Lower bounds from smaller clusters, for t d p π⁻ μ⁻

Five point charges move in continuous three-dimensional space, with H = Σ pᵢ²/2mᵢ + Σᵢ<ⱼ qᵢqⱼ/rᵢⱼ and ħ = 1. Particles 1 to 5 are t, d, p, π⁻, μ⁻, with charges +1, +1, +1, −1, −1 and masses 26.58, 17.75, 8.88, 1.321, 1 in muon masses, so that energies are in muonic hartree. Only Coulomb forces act, and nothing decays. E is the bottom of the spectrum, at zero total momentum. Labels such as 14 name groups of particles. Bound E by splitting H.

Bounds are rounded outwards (lower ones down, upper ones up), with each ν in the sums over pairs rounded down. Gaps, and percentages of them, come from the printed numbers.

If H is split into pieces, E is at least the sum of their ground energies. An attraction −g/r with kinetic energy νk²/2, where the momentum k is conjugate to the separation, has the ground energy −g²/(2ν). An isolated pair has ν = 1/mᵢ + 1/mⱼ:
attracting pairs | g | ν | energy alone
14 | 1 | 1/26.58 + 1/1.321 | −0.6292
15 | 1 | 1/26.58 + 1 | −0.4819
24 | 1 | 1/17.75 + 1/1.321 | −0.6147
25 | 1 | 1/17.75 + 1 | −0.4733
34 | 1 | 1/8.88 + 1/1.321 | −0.5750
35 | 1 | 1/8.88 + 1 | −0.4494

Drop the repulsions (12, 13, 23, 45) and divide each particle's kinetic energy equally among its attractions. Rounded down, the pairs get ν₁₄ = 0.2711; ν₁₅ = 0.3521; ν₂₄ = 0.2805; ν₂₅ = 0.3615; ν₃₄ = 0.3086; ν₃₅ = 0.3896, so E ≥ −½[1/0.2711 + 1/0.3521 + 1/0.2805 + 1/0.3615 + 1/0.3086 + 1/0.3896] ≥ −9.3337. Better, particle 1 gives all to 14; 2 gives all to 24; 3 gives all to 34; 4 gives 0.37 to 14, 0.35 to 24 and 0.28 to 34; 5 gives 1/3 to 15, 1/3 to 25 and 1/3 to 35. Then ν₁₄ = 0.3177; ν₁₅ = ν₂₅ = ν₃₅ = 1/3; ν₂₄ = 0.3212; ν₃₄ = 0.3245, and E ≥ −½[1/0.3177 + 3 × 1/(1/3) + 1/0.3212 + 1/0.3245] ≥ −9.1714.

At zero total momentum p₁ can be eliminated, and any combination Σcₙpₙ with cⱼ − cᵢ = 1 (and c₁ = 0) is conjugate to the separation of i and j. A semidefinite program picks
k₁₄ = 0.252p₂ + 0.273p₃ + p₄ + 0.173p₅, ν₁₄ = 0.4
k₁₅ = 0.186p₂ + 0.205p₃ + 0.127p₄ + p₅, ν₁₅ = 0.467
k₂₄ = −0.279p₂ + 0.029p₃ + 0.721p₄ − 0.077p₅, ν₂₄ = 0.407
k₂₅ = −0.207p₂ + 0.025p₃ − 0.057p₄ + 0.793p₅, ν₂₅ = 0.473
k₃₄ = 0.008p₂ − 0.374p₃ + 0.626p₄ − 0.09p₅, ν₃₄ = 0.431
k₃₅ = 0.006p₂ − 0.284p₃ − 0.066p₄ + 0.716p₅, ν₃₅ = 0.492
To three decimals, Σνk² is 0.094p₂² + 0.15p₃² + 0.792p₄² + 1.035p₅² + 0.075p₂·p₃ + 0.075p₂·p₄ + 0.074p₂·p₅ + 0.075p₃·p₄ + 0.075p₃·p₅ + 0.074p₄·p₅, and twice the kinetic energy is 0.094p₂² + 0.15p₃² + 0.795p₄² + 1.038p₅² + 0.075p₂·p₃ + 0.075p₂·p₄ + 0.075p₂·p₅ + 0.075p₃·p₄ + 0.075p₃·p₅ + 0.075p₄·p₅. Unrounded, the latter minus the former is positive semidefinite. So E ≥ −½[1/0.4 + 1/0.467 + 1/0.407 + 1/0.473 + 1/0.431 + 1/0.492] ≥ −6.7827.

A triple can also keep part of a repulsion. Each takes a positive part of the kinetic form, which fixes its three ν (rounded here, with their shares of the isolated values; the rest of each is spent in triples that lack that pair). Its energy is at least inf (hφ)/φ for its Hamiltonian h and any φ > 0 (Barta). Here log φ is a polynomial of 255 terms in compactified distances, and Bernstein expansions verify the infimum. With optimized shares:
145: potential −0.19/r₁₄ − 0.22/r₁₅ + 0.35/r₄₅, with ν₁₄ = 0.09949 (13%), ν₁₅ = 0.13339 (13%), ν₄₅ = 0.00248 (0.14%). Its pair 15 alone would have −0.1814, and the triple is above −0.18189.
245: potential −0.18/r₂₄ − 0.21/r₂₅ + 0.34/r₄₅, with ν₂₄ = 0.09899 (12%), ν₂₅ = 0.13473 (13%), ν₄₅ = 0.00275 (0.16%). Its pair 25 alone would have −0.1637, and the triple is above −0.16403.
345: potential −0.15/r₃₄ − 0.16/r₃₅ + 0.31/r₄₅, with ν₃₄ = 0.09933 (11%), ν₃₅ = 0.11301 (10%), ν₄₅ = 0.00044 (0.025%). Its pair 34 alone would have −0.1133, and the triple is above −0.11350.
124: potential −0.42/r₁₄ − 0.43/r₂₄ + 0.52/r₁₂, with ν₁₄ = 0.2670 (34%), ν₂₄ = 0.2799 (34%), ν₁₂ = 0.0002 (0.21%). Its pair 24 alone would have −0.3303, and the triple is above −0.33359.
134: potential −0.39/r₁₄ − 0.43/r₃₄ + 0.51/r₁₃, with ν₁₄ = 0.2431 (31%), ν₃₄ = 0.2955 (34%), ν₁₃ = 0.0026 (1.7%). Its pair 34 alone would have −0.3129, and the triple is above −0.31369.
234: potential −0.39/r₂₄ − 0.42/r₃₄ + 0.5/r₂₃, with ν₂₄ = 0.2466 (30%), ν₃₄ = 0.2860 (33%), ν₂₃ = 0.0015 (0.89%). Its pair 24 alone would have −0.3084, and the triple is above −0.31660.
125: potential −0.39/r₁₅ − 0.39/r₂₅ + 0.48/r₁₂, with ν₁₅ = 0.3099 (30%), ν₂₅ = 0.3099 (29%), ν₁₂ < 0.0001. Its pair 15 alone would have −0.2454, and the triple is above −0.24859.
135: potential −0.39/r₁₅ − 0.42/r₃₅ + 0.49/r₁₃, with ν₁₅ = 0.3047 (29%), ν₃₅ = 0.3498 (31%), ν₁₃ = 0.0030 (2.0%). Its pair 35 alone would have −0.2521, and the triple is above −0.25395.
235: potential −0.4/r₂₅ − 0.42/r₃₅ + 0.5/r₂₃, with ν₂₅ = 0.3160 (30%), ν₃₅ = 0.3484 (31%), ν₂₃ = 0.0019 (1.1%). Its pair 35 alone would have −0.2532, and the triple is above −0.25505.
So E ≥ −0.18189 − 0.16403 − 0.11350 − 0.33359 − 0.31369 − 0.31660 − 0.24859 − 0.25395 − 0.25505 ≥ −2.1809.

From above, 300 correlated Gaussians give E ≤ −1.2793, in ball arithmetic. Relative to that energy:
pieces | E ≥ | gap | seconds
pairs, equal shares | −9.3337 | 630% | –
pairs, tuned shares | −9.1714 | 617% | –
pairs, mixed momenta | −6.7827 | 430% | 0.05
triples | −2.1809 | 70% | 160
Thus −2.1809 ≤ E ≤ −1.2793, from the row for triples. Triples close 84% of the gap that pairs leave.

The rest is uncertified. The triples' own trial energies add up to −2.1607, so up to about 2.2% of their gap comes from bounding them, and the rest from the splitting. With the repulsions dropped, the best triples would give about −6.47. In the Gaussian state the repulsion is 0.561 (12), 0.486 (13), 0.466 (23) and 0.553 (45), or 38% of the pairs' gap of 5.5034. Each triple's mean in that state exceeds its bound. The last column is the loss, relative to |E|, of the best splitting without that triple and its copies.
triple | mean | excess, over all copies | loss without it
145 | −0.04781 | 0.13408 | 7.7%
245 | −0.03350 | 0.13053 | 7.1%
345 | 0.01517 | 0.12867 | 5.6%
124 | −0.25563 | 0.07796 | 33%
134 | −0.22343 | 0.09026 | 26%
234 | −0.21604 | 0.10056 | 24%
125 | −0.15943 | 0.08916 | 24%
135 | −0.17770 | 0.07625 | 21%
235 | −0.18095 | 0.07410 | 20%

The relaxations' optimal ⟨1/r⟩, beside the Gaussian state's:
pairs | coupling | pairs' optimum | triples' optimum | Gaussians
12 | +1 | dropped | 0.27 | 0.561
13 | +1 | dropped | 0.19 | 0.486
14 | −1 | 2.50 | 0.96 | 0.910
15 | −1 | 2.14 | 0.81 | 0.756
23 | +1 | dropped | 0.16 | 0.466
24 | −1 | 2.46 | 0.92 | 0.859
25 | −1 | 2.11 | 0.78 | 0.736
34 | −1 | 2.32 | 0.80 | 0.699
35 | −1 | 2.03 | 0.66 | 0.664
45 | +1 | dropped | under 0.005 | 0.553